A particle in a heptomino

· · A B
C · D ·
E F G ·

A to G are unit squares. Bound the lowest eigenvalue λ of the continuum −∇² in the lettered region, with ψ = 0 on its walls. Where is the coarse lower bound's slack?

Bounds are rounded outwards (lower ones down, upper ones up). Gaps come from the printed bounds.

Enlarging the region lowers λ, so the enclosing 4×3 box gives λ ≥ π²(1/16 + 1/9) ≥ 1.713. Rounding it into a disc of the same area 7 also lowers it (Faber–Krahn), so λ ≥ 2.4048²π/7 ≥ 2.595. Along a wall-to-wall chord of length ℓ, the kinetic energy is at least π²/ℓ² per unit probability. Summed over the axis-parallel chords through a point, 1/ℓ² is 1/9 + 1/9 = 2/9 in G; 1/9 + 1/4 = 13/36 in A and E; 1/9 + 1 = 10/9 in D and F; 1/4 + 1 = 5/4 in B and C. So λ ≥ 2π²/9 ≥ 2.193.

The inscribed 1×3 rectangle ADG gives λ ≤ 10π²/9 ≤ 10.97. A better trial state mixes the normalized ground states of four rectangles, each extended by zero: u₁ on ADG (1×3, level 10.97), u₂ on EFG (3×1, level 10.97), u₃ on AB (2×1, level 12.34) and u₄ on CE (1×2, level 12.34). Where they overlap, (∫uᵢuⱼ, ∫∇uᵢ·∇uⱼ) is (0.128, 0.282) for u₁u₂; (0.214, 0.767) for u₁u₃ and u₂u₄. These are rounded to the safe side, and ψ = 5u₁ + 5u₂ + 2u₃ + 2u₄ has ∫ψ² ≥ 72.96 and ∫|∇ψ|² ≤ 692, so λ ≤ 9.485.

Hersch's method gives each shared edge its own number p, and adds p∫ψ² over that edge to the energy on one side and −p∫ψ² on the other, which changes nothing in total. Each square then separates into intervals with these Robin coefficients at their ends (∞ at walls), and λ is at least the lowest square's level. The table gives each interval's two coefficients and its ground state, with rounded constants and coordinates measured within the square, and adds up the exact levels, each rounded down.

square | x ends: ground state | y ends: ground state | level ≥
A | (∞, 1.5): sin(2.17x) | (0.5, ∞): sin(1.84(1−y)) | 4.72 + 3.37 = 8.09
B | (−1.5, ∞): sinh(1.29(1−x)) | (∞, ∞): sin(πy) | −1.66 + 9.86 = 8.20
C | (∞, ∞): sin(πx) | (−1.5, ∞): sinh(1.29(1−y)) | 9.86 − 1.66 = 8.20
D | (∞, ∞): sin(πx) | (−1, −0.5): cosh(1.35(1−y) − 0.39) | 9.86 − 1.82 = 8.04
E | (∞, 0.5): sin(1.84x) | (∞, 1.5): sin(2.17y) | 3.37 + 4.72 = 8.09
F | (−0.5, −1): cosh(1.35x − 0.39) | (∞, ∞): sin(πy) | −1.82 + 9.86 = 8.04
G | (1, ∞): sin(2.03(1−x)) | (∞, 1): sin(2.03y) | 4.11 + 4.11 = 8.22

Hence λ ≥ 8.04, set by D and F. Subdividing tightens this. Each row below uses the optimal p on its grid for the lower bound, and Rayleigh–Ritz with piecewise biquadratic functions for the upper one. Graded parts grow as 1:3:5:… from both ends.

parts per side | numbers p | functions | lower | upper | gap/upper | time
1 | 6 | 13 | 8.12 | 9.11 | 11% | 10 ms
2 equal | 40 | 81 | 8.34 | 8.95 | 6.8% | 20 ms
4 equal | 192 | 385 | 8.59 | 8.88 | 3.3% | 30 ms
8 equal | 832 | 1665 | 8.73 | 8.86 | 1.5% | 0.1 s
8 graded | 832 | 1665 | 8.785 | 8.846 | 0.69% | 80 ms
16 graded | 3456 | 6913 | 8.825 | 8.843 | 0.20% | 0.4 s

The certificate's 8.04 closes 87% of the gap between Faber–Krahn's 2.595 and the upper bound 8.843.

With undivided squares, the best p makes all 7 levels equal, and their Lagrange multipliers act as probabilities. On the best trial state the 7 inequalities have a total slack of 8.843 − 8.12 ≈ 0.72. The shares, uncertified, are:

square | multiplier | trial probability | slack
G | 26.3% | 28.6% | 42.6%
F, D (each) | 21.2% | 20.3% | 8.0%
E, A (each) | 12.0% | 12.5% | 18.2%
C, B (each) | 3.6% | 2.9% | 2.5%
sum as rounded | 99.9% | 100.0% | 100.0%